Pairing of 44 active electrons in shells of a spherical metal cluster: quasi-spin bounds

Above seven frozen levels, the model keeps four levels (2d, 1h, 3s, 2f) at ε = 0, 0.5, 0.6, 2.6 (in model units), with room for Ω = 5, 11, 1, 7 time-reversed pairs. All 44 electrons are paired (seniority 0). With p_j pairs in level j, and S₊ = Σ S_j₊ creating a pair in any state,
H = p₂ + 1.2 p₃ + 5.2 p₄ − G S₊S₋, G = 0.05.
Bound the lowest energy E in this sector.

Bounds are rounded outwards (lower ones down, upper ones up), and the terms that go into them to the safe side. Gaps come from the printed numbers, unless stated otherwise.

The levels are quasi-spins 5/2, 11/2, 1/2, 7/2, with S_j₊S_j₋ = p_j(Ω_j − p_j + 1). The Fermi sea p = (5, 11, 1, 5) gives E ≤ 38.2 − 0.05·(5·1 + 11·1 + 1·1 + 5·3) = 36.6. The total quasi-spin is ≤ 12, so its Casimir gives S₊S₋ ≤ 22·3 = 66 and E ≥ 38.2 − 0.05·66 = 34.9. The state φ that attains 66 fills each level to 11/12, and has energy (11/12)·48.6 − 3.3 ≤ 41.2500.

Hole pairs as bosons. The full levels have Σ 2ε_jΩ_j = 48.6, and S₊S₋ = S₋S₊ + 20. Since Ω_j − p_j ≥ S_j₋S_j₊/Ω_j, Cauchy–Schwarz shows that each of the 2 missing pairs takes away at most z, for any z > 5.2 with G Σ Ω_j/(z − 2ε_j) ≤ 1. At z = 5.62409 that sum is 0.05·(5/5.62409 + 11/4.62409 + 1/4.42409 + 7/0.42409) < 1, so E ≥ 48.6 − 1 − 2·5.62409 ≥ 36.3518.

Barta. No off-diagonal element of H is positive, so E is at least the least local energy Hψ/ψ of any ψ > 0. With the amplitude Π x_j^p_j on each placement of the 22 pairs, Hψ/ψ = Σ 2ε_j p_j − G[22 + (Σ p_j/x_j)(Σ (Ω_j − p_j) x_j)]. For x = 1, 0.8222, 0.7866, 0.07541, the five lowest of the 9 fillings p and the highest are
(5, 11, 1, 5): 38.2 − 0.05·(22 + 85.95424·0.15082) ≥ 36.4518
(5, 9, 1, 7): 46.6 − 0.05·(22 + 110.04343·1.6444) ≥ 36.4522
(3, 11, 1, 7): 48.6 − 0.05·(22 + 110.47592·2) ≥ 36.4524
(5, 10, 0, 7): 46.4 − 0.05·(22 + 109.98838·1.6088) ≥ 36.4525
(4, 10, 1, 7): 47.6 − 0.05·(22 + 110.25968·1.8222) ≥ 36.4542
(4, 11, 1, 6): 43.4 − 0.05·(22 + 98.21508·1.07541) ≥ 37.0189
So E ≥ 36.4518.

Two-level pieces. Write H as a sum of three pieces, each with one step of the spectrum and a share of G, so that E is at least the sum of their minima. With q pairs above level k, a piece is tridiagonal in q, for two quasi-spins that Perron–Frobenius makes maximal.
k | piece | quasi-spins | q | lowest ≥
1 | 1 q − 0.000005 S₊S₋ | 5/2, 19/2 | 17 to 19 | 16.99971
2 | 0.2 q − 0.00161 S₊S₋ | 8, 4 | 6 to 8 | 1.14212
3 | 4 q − 0.048385 S₊S₋ | 17/2, 7/2 | 5 to 7 | 18.31457
Piece 1 has diagonal (16.99972, 17.99978, 18.99986) and off-diagonal −0.000005·(√180, √152). Shifted by −16.99971, its pivots are 1.00×10⁻⁵, 1.00, 2.0 > 0.
Piece 2 has diagonal (1.14526, 1.32916, 1.5195) and off-diagonal −0.00161·(√224, √240). Shifted by −1.14212, its pivots are 0.00314, 0.00213, 0.085 > 0.
Piece 3 has diagonal (18.45168, 21.87106, 25.48398) and off-diagonal −0.048385·(√204, √224). Shifted by −18.31457, its pivots are 0.137, 0.0733, 0.011 > 0.
Summing all three, E ≥ 36.4564.

Cauchy–Schwarz. Here the hole ordering S₊S₋ = S₋S₊ + 20 does better. With weights w = 0.04542, 0.1221, 0.01162, 0.82086 of sum 1, S₋S₊ ≤ Σ S_j₋S_j₊/w_j, so H ≥ Σ f_j(p_j) − 1 with convex f_j:
f₁ = −(0.05/0.04542)(p + 1)(5 − p), increments −3.30251, −1.10084, 1.10084, 3.30251, 5.50418
f₂ = p − (0.05/0.1221)(p + 1)(11 − p), increments −2.68550, −1.86650, −1.04750, −0.22850, …, 5.50450
f₃ = 1.2 p − (0.05/0.01162)(p + 1)(1 − p), increments 5.50293
f₄ = 5.2 p − (0.05/0.82086)(p + 1)(7 − p), increments 4.89544, 5.01726, 5.13909, 5.26091, 5.38274, 5.50456, 5.62638
The 22 smallest increments end at 5.50450 (next: 5.50456) and give p = (5, 11, 1, 5), so E ≥ 0 + 11 + 1.2 + 25.269059 − 1 ≥ 36.469059.

The projected BCS state (S₁₊ + 0.82 S₂₊ + 0.78 S₃₊ + 0.066 S₄₊)²²|0⟩/22! has a squared norm of about 2.63×10⁻¹³, the t²² coefficient of (1 + t)⁵ (1 + 0.6724 t)¹¹ (1 + 0.6084 t) (1 + 0.004356 t)⁷. It has ⟨p⟩ ≈ 4.99, 11.0, 0.998, 5.03 and, from unrounded values, Σ 2ε_j⟨p_j⟩ ≤ 38.344195 and ⟨S₊S₋⟩ ≥ 37.4974764, so E ≤ 38.344195 − 0.05·37.4974764 ≤ 36.469322. Barta's least and greatest local energies Hψ/ψ for a converged ψ > 0 (9 components, 10 ms) give 36.469282 ≤ E ≤ 36.469283, with ⟨p⟩ ≈ 4.99, 11.0, 0.998, 5.03. That upper bound is a gain of 0.130717 on the sea, of which this projected state misses 0.030%.

The column G = 0.05 gives the gap from each lower bound above to 36.469283, as a share of that gain. The other two use their own gains, and retuned, unrounded bounds.
method | G = 0.0125 | G = 0.05 | G = 0.2 | time
Casimir | 5623% | 1201% | 176% | <1 ms
bosons | 353% | 90% | 20% | 50 ms
Barta | 16% | 13% | 3.4% | 40 ms
two-level pieces | 12% | 9.9% | 6.3% | 90 ms
Cauchy–Schwarz | 0.0075% | 0.17% | 5.4% | 60 ms